Ising triangular-lattice fragment of six spins with a uniform cavity mode

With Pauli matrices X, Y, Z, and no cut-off on the quanta, whose energy is the unit,
H = h + a†a + gV(a + a†), g = 0.4,
h = 0.25(X₁ + X₂ + X₃ + X₄ + X₅ + X₆) + 0.5(Z₁Z₂ + Z₂Z₃ + Z₃Z₄ + Z₃Z₅ + Z₄Z₅ + Z₄Z₆),
V = Z₁ + Z₂ + Z₃ + Z₄ + Z₅ + Z₆.
Enclose the lowest energy E.

Bounds are rounded outwards (lower ones down, upper ones up). Gaps come from the printed numbers.

h has the lowest level −2.536. With |A|² = A†A, dropping |a + gV|² leaves h − 0.16V² ≥ −3.314, where
V² = 6 + 2(Z₁Z₂ + Z₁Z₃ + Z₁Z₄ + Z₁Z₅ + Z₁Z₆ + Z₂Z₃ + Z₂Z₄ + Z₂Z₅ + Z₂Z₆ + Z₃Z₄ + Z₃Z₅ + Z₃Z₆ + Z₄Z₅ + Z₄Z₆ + Z₅Z₆).
The bound ignores the commutators
C = [h, V] = −0.5i(Y₁ + Y₂ + Y₃ + Y₄ + Y₅ + Y₆),
D = [V, C] = −X₁ − X₂ − X₃ − X₄ − X₅ − X₆,
C†C = 1.5 + 0.5(Y₁Y₂ + Y₁Y₃ + Y₁Y₄ + Y₁Y₅ + Y₁Y₆ + Y₂Y₃ + Y₂Y₄ + Y₂Y₅ + Y₂Y₆ + Y₃Y₄ + Y₃Y₅ + Y₃Y₆ + Y₄Y₅ + Y₄Y₆ + Y₅Y₆).

Eigenstates have ⟨[H, Va]⟩ = ⟨(C − V)a − gV²⟩ = 0. Adding cg times this and its adjoint turns the square into |a + g(1 − c)V − gcC|², and leaves h − g²[(1 + c²)V² − c(1 − c)D + c²C†C]. Its lowest level, a lower bound on E for any c, is at least −3.303 at c = 0.02, −3.299 at 0.03, −3.294 at 0.05, −3.295 at 0.1 and −3.319 at 0.15 (near the best of eleven values tried, 20 ms in all). For c = 0.05 the operator is
h − 0.1604V² + 0.0076D − 0.0004C†C = −0.963 + 0.2424(X₁ + X₂ + X₃ + X₄ + X₅ + X₆) − 0.0002(Y₁Y₂ + Y₁Y₃ + Y₁Y₄ + Y₁Y₅ + Y₁Y₆ + Y₂Y₃ + Y₂Y₄ + Y₂Y₅ + Y₂Y₆ + Y₃Y₄ + Y₃Y₅ + Y₃Y₆ + Y₄Y₅ + Y₄Y₆ + Y₅Y₆) + 0.1792(Z₁Z₂ + Z₂Z₃ + Z₃Z₄ + Z₃Z₅ + Z₄Z₅ + Z₄Z₆) − 0.3208(Z₁Z₃ + Z₁Z₄ + Z₁Z₅ + Z₁Z₆ + Z₂Z₄ + Z₂Z₅ + Z₂Z₆ + Z₃Z₆ + Z₅Z₆).

The adiabatic bound works with the coordinate q = (a + a†)/2 instead. The zero-point energy of an oscillator of frequency κ gives a†a ≥ (1 − κ²)q² − (1 − κ)/2, and what is left can be minimized at each q. The lowest level of h + 0.8qV is concave in q, so it lies above its chords, and its slope is at most 4.8 in size. At q = 0, ±0.4, …, ±2.8 it is at least −2.536, −2.927, −3.545, −4.35, −5.536, −7.018, −8.759, −10.606. With κ = 0.05 the worst piece is 1.687 − 4.3525q + 0.9975q² − 0.475, at q ≈ 2.182, so E ≥ −3.536. A finer and wider grid gives −3.515 at κ = 0.05, and a coherent state at q = 2.2 gives E ≤ −3.026.

Ritz gives −2.776 with 1 quantum, −2.893 with 2, −2.993 with 4, −3.102 with 8 and −3.15463 with 16. From below, E ≥ x if every 64×64 pivot Fₙ = h + n − x − (n + 1)g²VFₙ₊₁⁻¹V is positive, where a completed square shows Fₙ ≥ n/2 for large n. With that and Ritz at 32 quanta, E is in [−3.1547536, −3.1547535] (0.1 s). Relative to the shift from h's level (≈ 0.619) the gaps are 26% (square), 22% (commutator) and 58% (adiabatic).

uncertified means | h | V² | D | C†C
lowest level at c = 0 | −0.32 | 18.69 | 3.71 | 0.82
at c = 0.05 | −0.22 | 19.34 | 3.62 | 0.84
Ritz state, with ⟨a†a⟩ ≈ 3.4 | 0.35 | 22.16 | 2.73 | 1.73

As g varies, with the lower bounds on the left:
g | square | commutator (c) | adiabatic (κ) | E | coherent state
0.1 | −2.558 | −2.554 (0.2) | −2.608 (0.88) | [−2.550, −2.549] | −2.535
0.2 | −2.631 | −2.616 (0.2) | −2.762 (0.7) | [−2.598, −2.597] | −2.543
0.3 | −2.789 | −2.758 (0.2) | −2.992 (0.45) | [−2.713, −2.712] | −2.642
0.4 | −3.314 | −3.294 (0.05) | −3.515 (0.05) | [−3.155, −3.154] | −3.026
0.6 | −10.035 | −10.034 (0.01) | −10.518 (0) | [−10.020, −10.019] | −10.009
0.8 | −20.075 | −20.075 (0) | −20.569 (0) | [−20.069, −20.068] | −20.066